O(8) quantum rotors on the body-centred cubic lattice

Each site of the infinite body-centred cubic lattice has a unit vector n with 8 components, whose squared angular momentum L² has levels l(l + 6). A site has 8 neighbours.
H = ½ Σ L_i² − 20 Σ_⟨ij⟩ n_i·n_j.
Bound the ground-state energy per site, e.

Bounds are rounded outwards (lower ones down, upper ones up). Gaps come from the printed bounds.

Write the coupling as −80n·γn, where the matrix γ has 1/8 on bonds. Then −1 ≤ γ ≤ 1, and dropping L² gives e ≥ −80. Next give each bond the share |γ_ij| of its ends' kinetic energy. Its ground state is rotation invariant, and there it is |γ_ij| times the pendulum L² − 160 cos θ, with cos θ = n_i·n_j, which is tridiagonal on the zonal harmonics C_l, since cos θ C_l = ((l + 6)C_(l+1) + l C_(l−1))/(2l + 6). Its off-diagonal entries are negative, so putting any positive numbers in place of the C_l bounds it by the least ratio of a row's value to its C_l. Successive ratios C_l/C_(l−1) = 0.653, 0.586, 0.524, 0.469, 0.421, 0.379, 0.346, 0.334, 0.427, 1, 1, … give at least −105.68. The shares add up to ½ per site, so e ≥ −52.840.

Completing a square gives L_i² ≥ div F_i − F_i² for any tangent field F_i. For a matrix B = b(γ), let F_i be the part of (Bn)_i tangent to the sphere, and s = n_i·(Bn)_i. Then L_i² ≥ 7(B_ii − s) + s² − (Bn)_i², and s² − 7s ≥ −49/4. What is left of H is a quadratic form in unit vectors, which its extreme eigenvalue bounds, so
e ≥ (7/2) tr b − 49/8 − ½ max(b² + 160γ),
with the trace taken per site and the maximum over −1 ≤ γ ≤ 1. Closed walks give tr γ² = 8/8² = 1/8, tr γ⁴ = 216/8⁴ and tr γ⁶ = 8000/8⁶, while tr γ = tr γ³ = tr γ⁵ = 0.
b = 9.96 − 8.03γ has tr b = 9.96 and b² + 160γ = 99.2016 + 0.0424γ + 64.4809γ² ≤ 163.725, so e ≥ −53.128.
b = 12.6 − 7.2γ − 4.92γ² has tr b = 11.985 and b² + 160γ = 158.76 − 21.44γ − 72.144γ² + 70.848γ³ + 24.2064γ⁴ ≤ 160.231, so e ≥ −44.293.
b = 12.65 − 6.33γ − 3.57γ² − 2.48γ³ has tr b = 12.20375 and b² + 160γ = 160.0225 − 0.149γ − 50.2521γ² − 17.5478γ³ + 44.1417γ⁴ + 17.7072γ⁵ + 6.1504γ⁶ ≤ 160.073, so e ≥ −43.449.
The spherical model's b = √(160 − 160γ) has tr b ≥ 12.4084 by Gauss quadrature, so e ≥ −42.696, which is the spin-wave energy less 49/8, but for rounding and the error of that quadrature.

From above, independent rotors with |ψ|² = exp(κ cos θ) have ⟨cos θ⟩ = m(κ) = I₄(κ)/I₃(κ) and energy (7/8)κm − 80m². At κ = 22, m = 0.85034 and e ≤ −41.477. If |ψ|² is the distribution of the directions of correlated Gaussian vectors, the bound is only −38.630.

The table collects the lower bounds, by the degree of b. Gaps to −41.477 are relative to the best trial state's zero-point energy, −41.477 + 80 = 38.523.
method | e ≥ | gap | seconds
single bonds | −52.840 | 29% | –
degree 1 | −53.128 | 30% | 0.002
degree 2 | −44.293 | 7.3% | 0.003
degree 3 | −43.449 | 5.1% | 0.003
degree 5 | −42.896 | 3.7% | 0.01
degree 8 | −42.740 | 3.3% | 0.06
square root | −42.696 | 3.2% | 0.07
So −42.696 ≤ e ≤ −41.477. Second-order perturbation theory gives −(4 × 400)/56 ≈ −28.571, above a trial state. Spin waves give −80 + 7/2 × 12.409 ≈ −36.57, above a trial state.

With the coupling scaled, and the better lower bound's gap relative to the size of the upper bound:
factor | e ≥ (bonds) | e ≥ (square root) | e ≤ | state | gap
1/8 | −2.811 | −0.771 | −0.483 | Gaussian | 60%
1/4 | −8.35 | −4.42 | −3.70 | product | 19%
1/2 | −21.95 | −15.42 | −14.47 | product | 6.6%
2 | −119.92 | −104.71 | −103.11 | product | 1.6%
4 | −261.64 | −239.27 | −237.16 | product | 0.89%
16 | −1159.60 | −1112.41 | −1108.61 | product | 0.34%